The hyperfine ground state of a colour centre with 15 nuclei

A spin 3/2, S₁, has H = Σ A S₁·I (model values, MHz) with 1 × ¹⁴N (I = 1, A = 50), 6 × ¹³C (I = 1/2, A = 30), 6 × ¹³C (I = 1/2, A = 15), 1 × ¹³C (I = 1/2, A = 3) and 1 × ¹³C (I = 1/2, A = −4). Bound the lowest energy E₀.

Bounds are rounded outwards (lower ones down, upper ones up), term by term in the sums for δ. Errors come from the printed bounds.

E₀ is at least the sum of the minima of H's parts, and for spins a ≤ b a dot product lies between −a(b+1) and ab. Nucleus by nucleus, E₀ ≥ −50×1×(3/2 + 1) − 6×30×(1/2)×(3/2 + 1) − 6×15×(1/2)×(3/2 + 1) − 3×(1/2)×(3/2 + 1) − 4×(3/2)×(1/2) = −469.25.

Call the groups' total spins S₂ to S₆. A star of bonds has no sign problem, so by Perron–Frobenius the ground state has each at its largest size, K = 1 for S₂, 6×1/2 = 3 for S₃, 6×1/2 = 3 for S₄, 1/2 for S₅ and 1/2 for S₆. Lieb–Mattis gives its total spin, S = |1 + 3 + 3 + 1/2 − 1/2 − 3/2| = 11/2. The collinear state gives E₀ ≤ −(3/2)×(50×1 + 30×3 + 15×3 + 3×1/2 + 4×1/2) = −282.75, and group by group E₀ ≥ −50×1×(3/2 + 1) − 30×(3/2)×(3 + 1) − 15×(3/2)×(3 + 1) − 3×(1/2)×(3/2 + 1) − 4×(3/2)×(1/2) = −401.75.

Slice the couplings into nested layers, each with one coupling to a sum of spins S(…):
  20 S₁·S₂ ≥ −20×1×(3/2 + 1) = −50
  15 S₁·S(2,3) ≥ −15×(3/2)×(4 + 1) = −112.5
  12 S₁·S(2,3,4) ≥ −12×(3/2)×(7 + 1) = −144
  3 S₁·S(2,3,4,5) ≥ −3×(3/2)×(15/2 + 1) = −38.25
  −4 S₁·S₆ ≥ −4×(3/2)×(1/2) = −3
So E₀ ≥ −347.75.

The negative couplings give at least −3, and the positive ones can be treated better. Split S₁ into 3 spins 1/2, and minimize each alone. For spin 1/2 and A > 0 the ground state has every group up and the central spin down, mixed with single flip-flops. Its energy is −ΣAK/2 − δ, where the secular equation reads δ = Σ A²K/(2ΣAK + 2δ − A). Here 2ΣAK = 373 and A²K = 50²×1 = 2500, 30²×3 = 2700, 15²×3 = 675, 3²×1/2 = 4.5. The right side falls with δ, so upper and lower bounds alternate, starting from half the largest A:
  δ ≤ 25 gives δ ≥ 2500/373 + 2700/393 + 675/408 + 4.5/420 ≥ 6.7 + 6.87 + 1.65 + 0.01 = 15.23
  δ ≥ 15.23 gives δ ≤ 2500/353.46 + 2700/373.46 + 675/388.46 + 4.5/400.46 ≤ 7.08 + 7.23 + 1.74 + 0.02 = 16.07
  δ ≤ 16.07 gives δ ≥ 2500/355.14 + 2700/375.14 + 675/390.14 + 4.5/402.14 ≥ 7.039 + 7.197 + 1.73 + 0.011 = 15.977
  δ ≥ 15.977 gives δ ≤ 2500/354.954 + 2700/374.954 + 675/389.954 + 4.5/401.954 ≤ 7.044 + 7.201 + 1.731 + 0.012 = 15.988
So E₀ ≥ −3 − 3×(373/4 + 15.988) = −330.714.

From above, couple spins of sizes a and b to c (a ⊗ b → c), step by step. In a coupled state Sᵢ acts as gᵢS(X) (projection theorem), with g = 1 at first. Joining X to Y adds the energy G times the product S(X)·S(Y), where G = Σ A gᵢgⱼ over the bonds between them:
  Align S(1,6) to 2: g = 1/4 for spin 1/2 and 3/4 for spin 3/2, inner bonds −4×0.75 = −3.
  Align S(2,3,4) to 7: g = 1/7 for spin 1 and 3/7 for spin 3.
  S(1,6) with S(2,3,4), 2 ⊗ 7 → 5: product (30 − 6 − 56)/2 = −16, G = 50×(1/7)×(3/4) + 30×(3/7)×(3/4) + 15×(3/7)×(3/4) = 555/28, energy −2220/7; g scales by (6 − 16)/30 = −1/3 and 4/3.
  S(1,2,3,4,6) with S₅, 5 ⊗ 1/2 → 11/2: product (35.75 − 30 − 0.75)/2 = 2.5, G = 3×(−1/4) = −0.75, energy −1.875.
So E₀ ≤ −3 − 2220/7 − 1.875 = −18033/56, with S = 11/2.

Diagonalizing 78 states certifies −329.03 ≤ E₀ ≤ −329.02 MHz. Measured from the upper end, and relative to the 46.27 that it gains below the collinear state, the errors are 303% for nuclei, 157% for groups, 40% for layers, 3.7% for δ and 15% for the coupled state. At total Sᶻ = 11/2, ⟨Sᶻ⟩ ≈ −1.216 for S₁, 0.886 for S₂, 2.827 for S₃, 2.927 for S₄, 0.498 for S₅ and −0.421 for S₆, which add up to it apart from rounding.